A moment hierarchy for spins 1 on a polyhedron of 4 triangles, 4 quadrilaterals and 4 pentagons

All 14 sites have spin s = 1. H = Σ J Sᵢ·Sⱼ over 24 bonds:
J = 1 on the path 1–2–…–14, 1–3, 1–10, 2–9, 3–5, 4–11, 6–9, 6–11, 7–14, 8–14, 10–13, 12–14
It has 4,782,969 states and 8 site symmetries. Enclose its ground-state energy E₀.

Bounds are rounded outwards (lower ones down, upper ones up). Gaps and percentages come from the printed bounds.

Luttinger–Tisza. As a matrix, J + diag(μ) ⪰ 0 for μ = 2.07 on {1,2,4,5,7,8,12,13}, 1.47 on {3,14} and 3.88 on {6,9,10,11}. Then H + ½Σ μSᵢ² is a sum of squares, and E₀ ≥ −½Σ μ s(s+1) = −½(8×2.07×2 + 2×1.47×2 + 4×3.88×2) ≥ −35.020. With s² instead, unentangled states have ⟨H⟩ ≥ −17.510.

Or split H into solvable pieces and their symmetry images, and add up the minima. S(A) sums the spins on the sites A:
  0.5 S₆·S(5,7,9) ≥ −0.5×1×(3 + 1) = −2 [8 images]
  0.5 S(1,2,3)² ≥ 0; likewise S(3,4,5)², S(7,8,14)² and S(12,13,14)²
Pairs in several pieces get their full J: 2×0.5 = 1 on 1–10, 6–9 (and pairs equivalent by symmetry). Subtract the squares' s(s+1) terms, 6×2 = 12. So E₀ ≥ −8×2 − 12 = −28. Luttinger–Tisza's optimum would make 0.5 S₆·S(5,7,9) ≈ −2.91, below its minimum.

From above, couple spins of sizes a and b to c (a ⊗ b → c), step by step. In a coupled state Sᵢ acts as gᵢS(A) (projection theorem), with g = 1 at first. Joining A to B adds the energy K times the product S(A)·S(B), where K = Σ J gᵢgⱼ over the bonds between them:
  Align S(1,5) to 2: g = 1/2.
  Align S(2,6,8,10) to 4: g = 1/4.
  Align S(4,12) to 2: g = 1/2.
  Align S(7,13) to 2: g = 1/2.
  S(1,5) with S₃, 2 ⊗ 1 → 2: product (6 − 6 − 2)/2 = −1, K = 2×1×(1/2) = 1, energy −1; g scales by (6 − 1)/6 = 5/6 and 1/6.
  S(7,13) with S₁₄, 2 ⊗ 1 → 2: product (6 − 6 − 2)/2 = −1, K = 2×1×(1/2) = 1, energy −1; g scales by (6 − 1)/6 = 5/6 and 1/6.
  S(2,6,8,10) with S₉, 4 ⊗ 1 → 3: product (12 − 20 − 2)/2 = −5, K = 4×1×(1/4) = 1, energy −5; g scales by (20 − 5)/12 = 5/4 and −1/4.
  S(7,13,14) with S₁₁, 2 ⊗ 1 → 3: product (12 − 6 − 2)/2 = 2, K = 0, energy 0; g scales by (6 + 2)/12 = 2/3 and 1/3.
  S(2,6,8,9,10) with S(4,12), 3 ⊗ 2 → 5: product (30 − 12 − 6)/2 = 6, K = 0, energy 0; g scales by (12 + 6)/30 = 3/5 and 2/5.
  S(1,3,5) with S(2,4,6,8,9,10,12), 2 ⊗ 5 → 3: product (12 − 6 − 30)/2 = −12, K = 3×1×(3/16)×(5/12) + 1×(1/6)×(3/16) + 1×(1/6)×(1/5) + 1×(1/5)×(5/12) = 367/960, energy −4.5875; g scales by (6 − 12)/12 = −1/2 and 3/2.
  S(1…6,8,9,10,12) with S(7,11,13,14), 3 ⊗ 3 → 0: product (0 − 12 − 12)/2 = −12, K = 2×1×(3/10)×(1/3) + 3×1×(5/18)×(9/32) + 2×1×(9/32)×(1/3) + 1×(1/9)×(9/32) + 1×(5/18)×(3/10) + 1×(1/9)×(3/10) = 739/960, energy −9.2375.
So E₀ ≤ −2×1 − 5 − 4.5875 − 9.2375 = −20.825, with S = 0.

Matrix-product states of spin 0 keeping 10, 30, 100 and 300 multiplets (2 s) certify E₀ ≤ −22.946, −23.042, −23.051 and −23.051. From below, minimize ⟨H⟩ over moments that obey ⟨O†O⟩ ≥ 0 for O in a growing span of operators, and two commutator conditions that any ground state meets. Quadratics are Sᵢ·Sⱼ, Sᵢ×Sⱼ and the symmetric traceless tensors SᵢᵃSⱼᵇ (also with i = j). Gaps are relative to the best trial energy, −23.051:
  the identity and the 14 spins, which is Luttinger–Tisza with the best μ (16 moments, <0.1 s): E₀ ≥ −34.968, gap 52%
  + quadratics on the 24 bonds (173 moments, <0.1 s): E₀ ≥ −24.240, gap 5.2%
  + quadratics on 62 pairs within distance 2 (519 moments, 0.3 s): E₀ ≥ −23.800, gap 3.2%
  + quadratics on all 91 pairs (584 moments, 0.7 s): E₀ ≥ −23.649, gap 2.6%
  + ⟨[H, Sᵢ·Sⱼ×Sₖ]⟩ = 0 (584 moments, 0.7 s): E₀ ≥ −23.629, gap 2.5%
  + ⟨[O†, [H, O]]⟩ ≥ 0 (584 moments, 2 s): E₀ ≥ −23.505, gap 2.0%
  + Sᵢ(Sⱼ·Sₖ) and Sᵢ·Sⱼ×Sₖ on connected sites (2834 moments, 14 s): E₀ ≥ −23.163, gap 0.49%
So −1.6545 ≤ E₀/14 ≤ −1.6465. Entanglement gains at least −17.51 + 23.051 = 5.541, and the enclosure's width, 0.112, is 2.0% of that.

The quadratics gain 11.319 in reaching −23.649. That bound falls to −24.535 (8% of the gain lost) without Sᵢ·Sⱼ, falls to −28.190 (40% of the gain lost) without Sᵢ×Sⱼ and falls to −23.692 (under 1% of the gain lost) without the tensors.

Uncertified mean ⟨Sᵢ·Sⱼ⟩ in the last relaxation (trial state in brackets), for 52 of the 91 pairs:
  distance 1: −1.109 (−1.109) on 4 pairs like 1–2, −0.583 (−0.574) on 8 pairs like 1–3, −1.213 (−1.202) on 8 pairs like 1–10, −1.089 (−1.101) on 4 pairs like 6–9
  distance 2: −0.601 (−0.635) on 4 pairs like 1–4, 0.798 (0.817) on 4 pairs like 1–5, 0.821 (0.833) on 8 pairs like 1–9
  distance 3: −0.795 (−0.812) on 8 pairs like 1–6
  distance 4: 0.692 (0.696) on 4 pairs like 1–7
The pieces' gap of 21% arises as the trial state's unrounded correlations give 0.5 S₆·S(5,7,9) ≈ −1.75 against −2 and 0.5 S(1,2,3)² ≈ 0.74 against 0.

With ⟨H⟩ at most the trial energy, quadratics and commutators certify that in any ground state ⟨Sᵢ·Sⱼ⟩, averaged over the 8 pairs like 1–3, is in [−0.782, −0.431], out of [−2, 1]. Likewise S(S+1) ≤ 3.6, so the total spin is at most 1.